A spin glass with unequal bonds on the square-kagome lattice, repeating every 24 sites

The infinite square-kagome lattice has sites (−1,−1), (1,−1), (−1,1), (1,1) of type A and (3,0), (0,3) of type B, repeated with periods (6,0) and (0,6), with metric R² = x² + y². Spins σ = ±1 have H = −Σ J σσ′, with bonds on the pairs at R² = 4 and those at 5. The couplings have periods (12,0) and (0,12). A cell's sites are a (−1,−1), b (1,−1), c (5,−1), d (7,−1), e (3,0), f (9,0), g (−1,1), h (1,1), i (5,1), j (7,1), k (0,3), l (6,3), m (−1,5), n (1,5), o (5,5), p (7,5), q (3,6), r (9,6), s (−1,7), t (1,7), u (5,7), v (7,7), w (0,9), x (6,9). Two letters name a bond, which may cross into the next cell. Unless listed, J = 1.

Sample 1: J = −1 on ce, gh, qu; J = −2 on ag, kn, ms, uv, ux; J = 2 on fj, gk, hk, mr, pv, tw; J = −3 on ei, qt; J = 3 on be, bw, cd, cx, dj, dx, lo, mn, nt, oq, ou, vx.
Sample 2: J = −1 on fj, ij, km, ou; J = −2 on gh; J = 2 on bw, ci, fg, gk, il, jl, lo, mr, qt, rv, tw; J = −3 on hk, qu, vx; J = 3 on af, cd, df, ei, kn, op, oq, pr, sw.
Sample 3: J = −1 on ab, ag, ci, df, dx, fj, gh, gk, lo, mn, ms, oq, qt, rv, uv, vx; J = −2 on aw, il, nq; J = 2 on af, fg, jl, pv; J = −3 on cd, st, tw; J = 3 on bh, bw, cx, ei, kn, lp, mr, nt, op.
Sample 4: J = −1 on hk, km, nt, st; J = −2 on aw, lp, vx; J = 2 on ab, bh, ei, fg, jl, lo, pr, ux; J = 3 on ag, cx, dx, fj, gh, kn, mn, rs, rv, tw.

Bound each sample's ground-state energy per cell, E₀, over all configurations of the infinite lattice.

Per cell, E = −S + 2W, where S is the sum of the strengths |J|, and W is that sum over the broken (positive) terms. A loop with a negative product of J is frustrated: it must break a bond. If such loops are weighted so that those through each term add to at most its strength, their total weight is at most W. Those tried here repeat no letter, and loops must close in the infinite lattice.

Sample 1 has S = 87. Its shortest candidates have 3 terms (afg, ghk, kmn, mrs, nqt, oqu), and the best weights give W ≥ 6. Breaking af, gh, km, nq, qu, rs in every cell would pay for these, but gives mnts no break. Allowing up to 4, 5 terms (8, 14 candidates) gives 8, 10.
The certificate puts weight 1 on afg, ghk, kmn, mrs, nqt, oqu, mnts, opvu, abhkg, louvp. So E₀ ≥ −87 + 2·10 = −67.
Setting σ = −1 only on a, b, e, h, m, n, s, t, u, w, and reversing all spins with each step of (12,0), breaks fg, hk, km, ms, nq, ou, so W = 10 and E₀ = −67. The shortest loops proved 60% of W.

Sample 2 has S = 84. Its shortest candidates have 3 terms (dfj, ijl, kmn, uvx), and the best weights give W ≥ 4. Breaking dj, ij, km, uv in every cell would pay for these, but gives abhg no break. Allowing up to 4, 5, 6, 7, 8 terms (7, 17, 31, 41, 47 candidates) gives 5, 11/2, 6, 6, 8.
The certificate puts weight 1 on dfj, ijl, kmn, abhg, opvu, afdxvrsw, becxuqtw, ehknqoli. So E₀ ≥ −84 + 2·8 = −68.
Setting σ = +1 only on h, u, x breaks bh, cx, dx, eh, fj, ij, km, uv, so W = 8 and E₀ = −68. The shortest loops proved 50% of W.

Sample 3 has S = 79. Its shortest candidates have 3 terms (afg, cei, ijl, kmn, lop, mrs, oqu, prv), and the best weights give W ≥ 8. Breaking ag, ce, ij, km, lo, ms, oq, pr in every cell would pay for these, but gives opvu no break. Allowing up to 4, 5, 6, 7, 8, 9 terms (11, 19, 31, 39, 41, 59 candidates) gives 8, 8, 8, 8, 8, 9.
The certificate puts weight 1 on afg, cei, ijl, kmn, lop, mrs, prv, opvu, ehknqopli. So E₀ ≥ −79 + 2·9 = −61.
Setting σ = −1 only on b, c, e, f, h, i, k, m, n, t, v, and reversing all spins with each step of (12,0) or (0,12), breaks ag, ci, ij, lo, mn, oq, pv, rs, so W = 9 and E₀ = −61. The shortest loops proved 89% of W.

Sample 4 has S = 79. Its shortest candidates have 3 terms (abw, ghk, kmn, lop, nqt, stw, uvx), and the best weights give W ≥ 7. Breaking bw, gk, km, nq, op, st, uv in every cell would pay for these, but gives mntws no break. Allowing up to 5, 6, 7, 8, 9 terms (14, 25, 30, 32, 46 candidates) gives 7, 7, 7, 7, 8.
The certificate puts weight 1 on abw, kmn, lop, stw, uvx, ehknqoli, abecxuqtw, fgknmrplj. So E₀ ≥ −79 + 2·8 = −63.
Setting σ = +1 only on k, m, n, p, r, s, v breaks aw, gk, km, nq, op, sw, uv, so W = 8 and E₀ = −63. The shortest loops proved 88% of W.

All this took 2 s.